BeHe₃⁹⁺ as two crossed pairs: a two-sided bound from Temple's inequality, with the next level bounded by Sturmians

An electron moves around these fixed nuclei, with positions (x, y, z) in bohr:
  1: charge 4 at (0.073, 0, 0.087)
  2: charge 2 at (−0.127, 0.2, −0.393)
  3: charge 2 at (−0.127, −0.2, −0.393)
  4: charge 2 at (−0.327, 0, 0.087)
E is the ground-state energy. In atomic units, without the constant repulsion between the nuclei, H = −∇²/2 + V, where V is the sum over the nuclei of −(charge)/(distance from the nucleus). Write Δ for ∇².
A variational calculation with many Gaussians gives E ≈ −20.944 (computed). It guides the search, but the proof does not rely on it. The task is to bound E from both sides, without a basis set. Proved bounds are rounded outwards at each step, and the window comes from the printed bounds.

Let E₁ be the next level among states that are even in y, as the lowest one is. On these states (H − E)(H − E₁) ≥ 0, as no level lies between. For a trial state with mean ⟨H⟩ < E₁ and variance σ² = ⟨H²⟩ − ⟨H⟩², that gives
  ⟨H⟩ − σ²/(E₁ − ⟨H⟩) ≤ E ≤ ⟨H⟩ (Temple's inequality).
E₁ may be replaced by a proved lower bound that is still above ⟨H⟩, but not by a variational estimate, which is too high. So first bound E₁ from below.

Let T = (k² − ∇²)/2. By the Birman–Schwinger principle, H has as many levels below −k²/2 as −kT⁻¹V has eigenvalues above k. For one nucleus of charge Z, that operator's eigenvalues are Z/n, and its eigenfunctions are the Sturmians of shell n, which are hydrogen-like orbitals that all have the exponent k. Keep the shells n ≤ N on each nucleus, and raise its other eigenvalues to Z/(N + 1). In the inner product ⟨f|T|g⟩, that gives
  −kT⁻¹V ≤ C + F,
where the number C is the sum of Z/(N + 1) over the nuclei, and F is the sum of Z(1/n − 1/(N + 1)) times the projection on each shell that is kept. F has finite rank, so its eigenvalues are those of a small matrix of the Sturmians' overlaps. These are polynomials times exponentials, such as (1 + kR) exp(−kR) for two 1s Sturmians a distance R apart. If C plus F's second largest eigenvalue on these states is at most k, then E₁ ≥ −k²/2. Each step tries one more shell on each group of nuclei, up to N = 3, and keeps the best if it gains enough. Here are the smallest such k, rounded up, as shells are added, where N is listed for the groups of nuclei {1}, {2, 3} and {4}:
  N | size of the matrix | C | k | F's two largest eigenvalues | −k²/2, rounded down
  1, 1, 1 | 3 | 5.000 | 6.2 | 2.262, 1.199 | −19.3
  2, 1, 1 | 6 | 4.333 | 5.9 | 2.950, 1.557 | −17.5 (kept)
  1, 2, 1 | 7 | 4.333 | 5.91 | 2.648, 1.568 | −17.5
  1, 1, 2 | 6 | 4.667 | 5.94 | 2.532, 1.266 | −17.7
  3, 1, 1 | 12 | 4.000 | 5.86 | 3.286, 1.852 | −17.2
  2, 2, 1 | 10 | 3.667 | 5.57 | 3.372, 1.898 | −15.6 (kept)
  2, 1, 2 | 9 | 4.000 | 5.68 | 3.230, 1.674 | −16.2
  3, 2, 1 | 16 | 3.333 | 5.53 | 3.713, 2.188 | −15.3
  2, 3, 1 | 19 | 3.333 | 5.46 | 3.695, 2.126 | −15.0
  2, 2, 2 | 13 | 3.333 | 5.32 | 3.735, 1.986 | −14.2 (kept)
  3, 2, 2 | 19 | 3.000 | 5.29 | 4.075, 2.286 | −14.0
  2, 3, 2 | 22 | 3.000 | 5.23 | 4.067, 2.223 | −13.7 (kept)
  2, 2, 3 | 19 | 3.167 | 5.28 | 3.906, 2.104 | −14.0
One more step, not shown, raises the bound by less than 5% of its distance from the computed E, so it is not kept. At k = 5.23, the condition was verified in interval arithmetic, which proves E₁ ≥ −13.7.

Terms that are alike share a coefficient, and are written as sums:
  Σ is over all the nuclei
  Σ_A is over nucleus 1
  Σ_C is over nucleus 4
  Σ_K is over the pair (1, 4), 0.40 apart
  Σ_L is over the pair (2, 3), 0.40 apart
  Σ_M is over the pairs (1, 2) and (1, 3), 0.56 apart
  Σ_N is over the pairs (2, 4) and (3, 4), 0.56 apart
  Σ_T is over the triple (1, 2, 3)
  Σ_U is over the triples (1, 2, 4) and (1, 3, 4)
Inside a sum, a, b and d are the electron's distances from the first, second and third nucleus. So |∇a| = 1 and Δa = 2/a, and c = ∇a·∇b is the cosine of the angle between the directions to the two nuclei. Also r² = x² + y² + z².

Now take ψ = P, with P a combination of Slater-like functions, so that Hψ = VP − ΔP/2. The variance is the mean square of Hψ/ψ − ⟨H⟩, the deviation of the local energy. The tables of regions show where that is large, but do not steer the search. Each round scans a fixed list of functions, with exponents and constants sized from the variational calculation, skipping any that are nearly combinations of those in use. Of the candidates that do not raise ⟨H⟩ too far, it keeps the one that gives the least σ². The others shown are sampled afterwards, favouring a low σ² or ⟨H⟩ but leaving out near-ties with the one kept. These rounds are only computed, and the last state is then treated rigorously.

Using the computed E, draw an exponent at random near 0.9√(−2E), and round it. Start with equal orbitals on all the nuclei, P = Σ(exp(−6.1a)).
Then ⟨H⟩ ≈ −18.6 and σ² ≈ 230. Temple's correction is about 230/4.9 ≈ 47.

Round 1. The variance comes from these regions:
  region | probability | share of σ² | mean deviation there
  within 0.1 of nucleus 1 | 2% | 3% | 6
  within 0.1 of nucleus 2 or 3 | 5% | 55% | 36
  within 0.1 of nucleus 4 | 2% | 26% | 34
  in between | 87% | 16% | −3
  over 0.5 from every nucleus | 4% | under 0.5% | −3.7
Some of the candidates have these Laplacians:
  f = Σ_N((a − b) exp(−6.1a)), Δf = Σ_N((2/a − 12.2(a − b)/a − 2/b + 12.2(c − 1) + 37.21(a − b)) exp(−6.1a)).
  f = exp(−6.1√(0.3 + r²)), Δf = (37.21r²/(0.3 + r²) + 6.1r²/((0.3 + r²)√(0.3 + r²)) − 18.3/√(0.3 + r²)) exp(−6.1√(0.3 + r²)).
  f = Σ_C(exp(−6.1a)/(1 + a)), Δf = Σ_C((−12.2/(a(1 + a)) + 37.21/(1 + a) − 2/(a(1 + a)²) + 12.2/(1 + a)² + 2/(1 + a)³) exp(−6.1a)).
With the coefficients that minimize σ² for each of the 90 candidates, the results include:
  function | its coefficient | ⟨H⟩ | σ²
  Σ_N((a − b) exp(−6.1a)) | 1.2 | −19.75 | 108
  exp(−6.1√(0.3 + r²)) | 47 | −20.37 | 30.1
  Σ_T((a + b + d) exp(−2.1a − 2.1b − 2.1d)) | 18 | −19.40 | 19.1
  Σ_C(exp(−6.1a)/(1 + a)) | −0.47 | −18.56 | 204
  Σ_U((a + b + d) exp(−2.1a − 2.1b − 2.1d)) | 8.6 | −20.06 | 20.4
Keep Σ_T((a + b + d) exp(−2.1a − 2.1b − 2.1d)). Rounded, P = Σ(exp(−6.1a)) + 20 Σ_T((a + b + d) exp(−2.1a − 2.1b − 2.1d)).
Then ⟨H⟩ ≈ −19.4 and σ² ≈ 19. Temple's correction is about 19/5.7 ≈ 3.3.

Round 2. The variance comes from these regions:
  region | probability | share of σ² | mean deviation there
  within 0.1 of nucleus 1 | 1% | 37% | −22
  within 0.1 of nucleus 2 or 3 | 3% | 5% | 4
  within 0.1 of nucleus 4 | 1% | 1% | −2
  in between | 86% | 55% | −0.1
  over 0.5 from every nucleus | 9% | 2% | 2.0
Some of the candidates have these Laplacians:
  f = z² exp(−10√(0.1 + r²)), Δf = (2 + 100r²z²/(0.1 + r²) + 10r²z²/((0.1 + r²)√(0.1 + r²)) − 70z²/√(0.1 + r²)) exp(−10√(0.1 + r²)).
  f = Σ_K(a² exp(−6.1b)), Δf = Σ_K((6 − 12.2a²/b + 37.21a² − 24.4ac) exp(−6.1b)).
  f = Σ_M(exp(−6.1a − 3.05b)), Δf = Σ_M((−12.2/a − 6.1/b + 9.3025(5 + 4c)) exp(−6.1a − 3.05b)).
  f = Σ_A(a exp(−6.1a)), Δf = Σ_A((2/a − 24.4 + 37.21a) exp(−6.1a)).
  f = Σ_K(exp(−4.88a − 1.22b)), Δf = Σ_K((−9.76/a − 2.44/b + 1.4884(17 + 8c)) exp(−4.88a − 1.22b)).
With the coefficients that minimize σ² for each of the 89 candidates, the results include:
  function | its coefficient | ⟨H⟩ | σ²
  z² exp(−10√(0.1 + r²)) | no gain (meaning under about 1%)
  Σ_K(a² exp(−6.1b)) | no gain
  Σ_M(exp(−6.1a − 3.05b)) | 8.8 | −20.00 | 9.57
  Σ_A(a exp(−6.1a)) | −6.7 | −19.06 | 16.0
  Σ_K(exp(−4.88a − 1.22b)) | 12 | −20.71 | 4.44
Keep Σ_K(exp(−4.88a − 1.22b)). Rounded, P = Σ(exp(−6.1a)) + 20 Σ_T((a + b + d) exp(−2.1a − 2.1b − 2.1d)) + 12 Σ_K(exp(−4.88a − 1.22b)).
Then ⟨H⟩ ≈ −20.70 and σ² ≈ 4.4. Temple's correction is about 4.4/7.0 ≈ 0.63.

Round 3. The variance comes from these regions:
  region | probability | share of σ² | mean deviation there
  within 0.1 of nucleus 1 | 4% | 8% | 1.1
  within 0.1 of nucleus 2 or 3 | 1% | 2% | 1.1
  within 0.1 of nucleus 4 | 1% | 3% | −4.2
  in between | 87% | 79% | −0.2
  over 0.5 from every nucleus | 7% | 8% | 1.9
Some of the candidates have these Laplacians:
  f = Σ_L(exp(−3.05a − 3.05b)), Δf = Σ_L((−6.1/a − 6.1/b + 18.605(1 + c)) exp(−3.05a − 3.05b)).
  f = Σ_M((a − b)² exp(−3.05a − 3.05b)), Δf = Σ_M((4(a − b)/a − 6.1(a − b)²/a − 4(a − b)/b − 6.1(a − b)²/b + 4(1 − c) + 18.605(1 + c)(a − b)²) exp(−3.05a − 3.05b)).
  f = Σ_A(exp(−6.1a)/(0.3 + a)), Δf = Σ_A((−12.2/(a(0.3 + a)) + 37.21/(0.3 + a) − 2/(a(0.3 + a)²) + 12.2/(0.3 + a)² + 2/(0.3 + a)³) exp(−6.1a)).
  f = Σ_K(exp(−1.22a − 4.88b)), Δf = Σ_K((−2.44/a − 9.76/b + 1.4884(17 + 8c)) exp(−1.22a − 4.88b)).
  f = Σ_C(a exp(−20a)), Δf = Σ_C((2/a − 80 + 400a) exp(−20a)).
With the coefficients that minimize σ² for each of the 88 candidates, the results include:
  function | its coefficient | ⟨H⟩ | σ²
  Σ_L(exp(−3.05a − 3.05b)) | no gain
  Σ_M((a − b)² exp(−3.05a − 3.05b)) | −8.4 | −20.84 | 2.89
  exp(−6.1√(0.3 + r²)) | 37 | −20.83 | 2.84
  Σ_A(exp(−6.1a)/(0.3 + a)) | −0.28 | −20.78 | 3.93
  Σ_K(exp(−1.22a − 4.88b)) | 1.9 | −20.77 | 3.80
  Σ_U((a + b + d) exp(−2.1a − 2.1b − 2.1d)) | 7.3 | −20.83 | 2.72
  Σ_C(a exp(−20a)) | no gain
Keep Σ_U((a + b + d) exp(−2.1a − 2.1b − 2.1d)). Rounded, P = Σ(exp(−6.1a)) + 6 Σ_T((a + b + d) exp(−2.1a − 2.1b − 2.1d)) + 13 Σ_K(exp(−4.88a − 1.22b)) + 7 Σ_U((a + b + d) exp(−2.1a − 2.1b − 2.1d)).
Then ⟨H⟩ ≈ −20.83 and σ² ≈ 2.8. Temple's correction is about 2.8/7.1 ≈ 0.39.

Round 4. The variance comes from these regions:
  region | probability | share of σ² | mean deviation there
  within 0.1 of nucleus 1 | 4% | 8% | 0.7
  within 0.1 of nucleus 2 or 3 | 1% | 3% | −0.4
  within 0.1 of nucleus 4 | 1% | 1% | −1.3
  in between | 87% | 80% | −0.1
  over 0.5 from every nucleus | 7% | 8% | 1.8
Some of the candidates have these Laplacians:
  f = x exp(−6.1√(0.1 + r²))/(0.1 + r²), Δf = (−30.5x/((0.1 + r²)√(0.1 + r²)) − 10x/(0.1 + r²)² + 37.21r²x/(0.1 + r²)² + 30.5r²x/((0.1 + r²)²√(0.1 + r²)) + 8r²x/(0.1 + r²)³) exp(−6.1√(0.1 + r²)).
  f = x² exp(−6.1√(0.3 + r²))/(0.3 + r²), Δf = (2/(0.3 + r²) − 42.7x²/((0.3 + r²)√(0.3 + r²)) − 14x²/(0.3 + r²)² + 37.21r²x²/(0.3 + r²)² + 30.5r²x²/((0.3 + r²)²√(0.3 + r²)) + 8r²x²/(0.3 + r²)³) exp(−6.1√(0.3 + r²)).
  f = Σ_M((a² − b²) exp(−10a)), Δf = Σ_M((−60a + 20b²/a + 100a² − 100b² + 40bc) exp(−10a)).
  f = Σ_L(b² exp(−6.1a) + a² exp(−6.1b)), Δf = Σ_L((6 − 12.2b²/a + 37.21b² − 24.4bc) exp(−6.1a) + (6 − 12.2a²/b + 37.21a² − 24.4ac) exp(−6.1b)).
  f = Σ_M(exp(−5a − 5b)), Δf = Σ_M((−10/a − 10/b + 50 + 50c) exp(−5a − 5b)).
With the coefficients that minimize σ² for each of the 87 candidates, the results include:
  function | its coefficient | ⟨H⟩ | σ²
  Σ_T(exp(−2.1a − 2.1b − 2.1d)) | 13 | −20.904 | 1.27
  x exp(−6.1√(0.1 + r²))/(0.1 + r²) | no gain
  x² exp(−6.1√(0.3 + r²))/(0.3 + r²) | −18 | −20.830 | 2.65
  Σ_M((a² − b²) exp(−10a)) | 0.50 | −20.838 | 2.64
  Σ_L(b² exp(−6.1a) + a² exp(−6.1b)) | −2.1 | −20.858 | 2.18
  Σ_M(exp(−5a − 5b)) | 9.6 | −20.886 | 1.63
Keep Σ_T(exp(−2.1a − 2.1b − 2.1d)). Rounded, P = Σ(exp(−6.1a)) − 2 Σ_T((a + b + d) exp(−2.1a − 2.1b − 2.1d)) + 16 Σ_K(exp(−4.88a − 1.22b)) + 10 Σ_U((a + b + d) exp(−2.1a − 2.1b − 2.1d)) + 13 Σ_T(exp(−2.1a − 2.1b − 2.1d)).
Then ⟨H⟩ ≈ −20.90 and σ² ≈ 1.3. Temple's correction is about 1.3/7.2 ≈ 0.18.

Round 5. The variance comes from these regions:
  region | probability | share of σ² | mean deviation there
  within 0.1 of nucleus 1 | 4% | 10% | within ±0.05
  within 0.1 of nucleus 2 or 3 | 1% | 6% | 1.4
  within 0.1 of nucleus 4 | 1% | 11% | −2.9
  in between | 88% | 66% | −0.1
  over 0.5 from every nucleus | 6% | 7% | 1.1
Some of the candidates have these Laplacians:
  f = Σ_M((a − b) exp(−6.1a)), Δf = Σ_M((2/a − 12.2(a − b)/a − 2/b + 12.2(c − 1) + 37.21(a − b)) exp(−6.1a)).
  f = Σ_L(ab exp(−5a − 5b)), Δf = Σ_L((2a/b + 2b/a − 10a(2 + c) − 10b(2 + c) + 2c + 50ab(1 + c)) exp(−5a − 5b)).
  f = Σ_N(exp(−4.88a − 1.22b)), Δf = Σ_N((−9.76/a − 2.44/b + 1.4884(17 + 8c)) exp(−4.88a − 1.22b)).
  f = Σ_K(ab exp(−3.05a − 3.05b)), Δf = Σ_K((2a/b + 2b/a − 6.1a(2 + c) − 6.1b(2 + c) + 2c + 18.605ab(1 + c)) exp(−3.05a − 3.05b)).
  f = Σ_C(exp(−6.1a)/(0.3 + a)), Δf = Σ_C((−12.2/(a(0.3 + a)) + 37.21/(0.3 + a) − 2/(a(0.3 + a)²) + 12.2/(0.3 + a)² + 2/(0.3 + a)³) exp(−6.1a)).
  f = Σ_N(exp(−6.1b)/(0.3 + a)), Δf = Σ_N((−12.2/(b(0.3 + a)) + 37.21/(0.3 + a) − 2/(a(0.3 + a)²) + 12.2c/(0.3 + a)² + 2/(0.3 + a)³) exp(−6.1b)).
  f = Σ_N((a + b)² exp(−3.05a − 3.05b)), Δf = Σ_N((4(a + b)/a − 6.1(a + b)²/a + 4(a + b)/b − 6.1(a + b)²/b + 4(1 + c) − 24.4(1 + c)(a + b) + 18.605(1 + c)(a + b)²) exp(−3.05a − 3.05b)).
With the coefficients that minimize σ² for each of the 86 candidates, the results include:
  function | its coefficient | ⟨H⟩ | σ²
  Σ_M((a − b) exp(−6.1a)) | 0.24 | −20.906 | 1.26
  Σ_L(ab exp(−5a − 5b)) | 29 | −20.900 | 1.15
  Σ_N(exp(−4.88a − 1.22b)) | −1.2 | −20.909 | 1.08
  Σ_K(ab exp(−3.05a − 3.05b)) | −29 | −20.914 | 0.856
  Σ_C(exp(−6.1a)/(0.3 + a)) | 0.18 | −20.911 | 1.06
  Σ_N(exp(−6.1b)/(0.3 + a)) | 0.52 | −20.914 | 0.920
  Σ_N((a + b)² exp(−3.05a − 3.05b)) | −4.2 | −20.924 | 0.910
Keep Σ_K(ab exp(−3.05a − 3.05b)). Rounded, P = Σ(exp(−6.1a)) − 2 Σ_T((a + b + d) exp(−2.1a − 2.1b − 2.1d)) + 20 Σ_K(exp(−4.88a − 1.22b)) + 16 Σ_U((a + b + d) exp(−2.1a − 2.1b − 2.1d)) + 17 Σ_T(exp(−2.1a − 2.1b − 2.1d)) − 29 Σ_K(ab exp(−3.05a − 3.05b)).
Then ⟨H⟩ ≈ −20.92 and σ² ≈ 0.88. Temple's correction is about 0.88/7.2 ≈ 0.12.

Round 6. The variance comes from these regions:
  region | probability | share of σ² | mean deviation there
  within 0.1 of nucleus 1 | 4% | 15% | 0.3
  within 0.1 of nucleus 2 or 3 | 1% | 1% | 0.2
  within 0.1 of nucleus 4 | 1% | 1% | −0.5
  in between | 89% | 79% | within ±0.05
  over 0.5 from every nucleus | 5% | 4% | −0.1
Some of the candidates have these Laplacians:
  f = Σ_A(a² exp(−6.1a)), Δf = Σ_A((6 − 36.6a + 37.21a²) exp(−6.1a)).
  f = Σ_K(exp(−6.1a − 3.05b)), Δf = Σ_K((−12.2/a − 6.1/b + 9.3025(5 + 4c)) exp(−6.1a − 3.05b)).
  f = Σ_K(b² exp(−6.1a)), Δf = Σ_K((6 − 12.2b²/a + 37.21b² − 24.4bc) exp(−6.1a)).
  f = y² exp(−6.1√(0.3 + r²))/(0.3 + r²), Δf = (2/(0.3 + r²) − 42.7y²/((0.3 + r²)√(0.3 + r²)) − 14y²/(0.3 + r²)² + 37.21r²y²/(0.3 + r²)² + 30.5r²y²/((0.3 + r²)²√(0.3 + r²)) + 8r²y²/(0.3 + r²)³) exp(−6.1√(0.3 + r²)).
  f = Σ_K(exp(−6.1a)/(1 + b)), Δf = Σ_K((−12.2/(a(1 + b)) + 37.21/(1 + b) − 2/(b(1 + b)²) + 12.2c/(1 + b)² + 2/(1 + b)³) exp(−6.1a)).
With the coefficients that minimize σ² for each of the 85 candidates, the results include:
  function | its coefficient | ⟨H⟩ | σ²
  Σ_A(a² exp(−6.1a)) | no gain
  Σ_K(exp(−6.1a − 3.05b)) | −7.6 | −20.928 | 0.631
  Σ_K(b² exp(−6.1a)) | 6.5 | −20.929 | 0.588
  y² exp(−6.1√(0.3 + r²))/(0.3 + r²) | no gain
  exp(−6.1√(0.3 + r²)) | 30 | −20.930 | 0.702
  Σ_K(exp(−6.1a)/(1 + b)) | no gain
Keep Σ_K(b² exp(−6.1a)). Rounded, P = Σ(exp(−6.1a)) − 6 Σ_T((a + b + d) exp(−2.1a − 2.1b − 2.1d)) + 20 Σ_K(exp(−4.88a − 1.22b)) + 20 Σ_U((a + b + d) exp(−2.1a − 2.1b − 2.1d)) + 20 Σ_T(exp(−2.1a − 2.1b − 2.1d)) − 40 Σ_K(ab exp(−3.05a − 3.05b)) + 7 Σ_K(b² exp(−6.1a)).
Then ⟨H⟩ ≈ −20.929 and σ² ≈ 0.60. Temple's correction is about 0.60/7.2 ≈ 0.083.
One more round still finds a gain, but only six rounds were planned, so stop here.

For the last state kept, integration with interval arithmetic on boxes, with separate bounds at the nuclei and far away, gives −20.9351 ≤ ⟨H⟩ ≤ −20.9227 and σ² ≤ 0.609. Temple's correction is at most 0.609/7.22 ≤ 0.0844, which proves −21.0195 ≤ E ≤ −20.9227, a window of 0.097.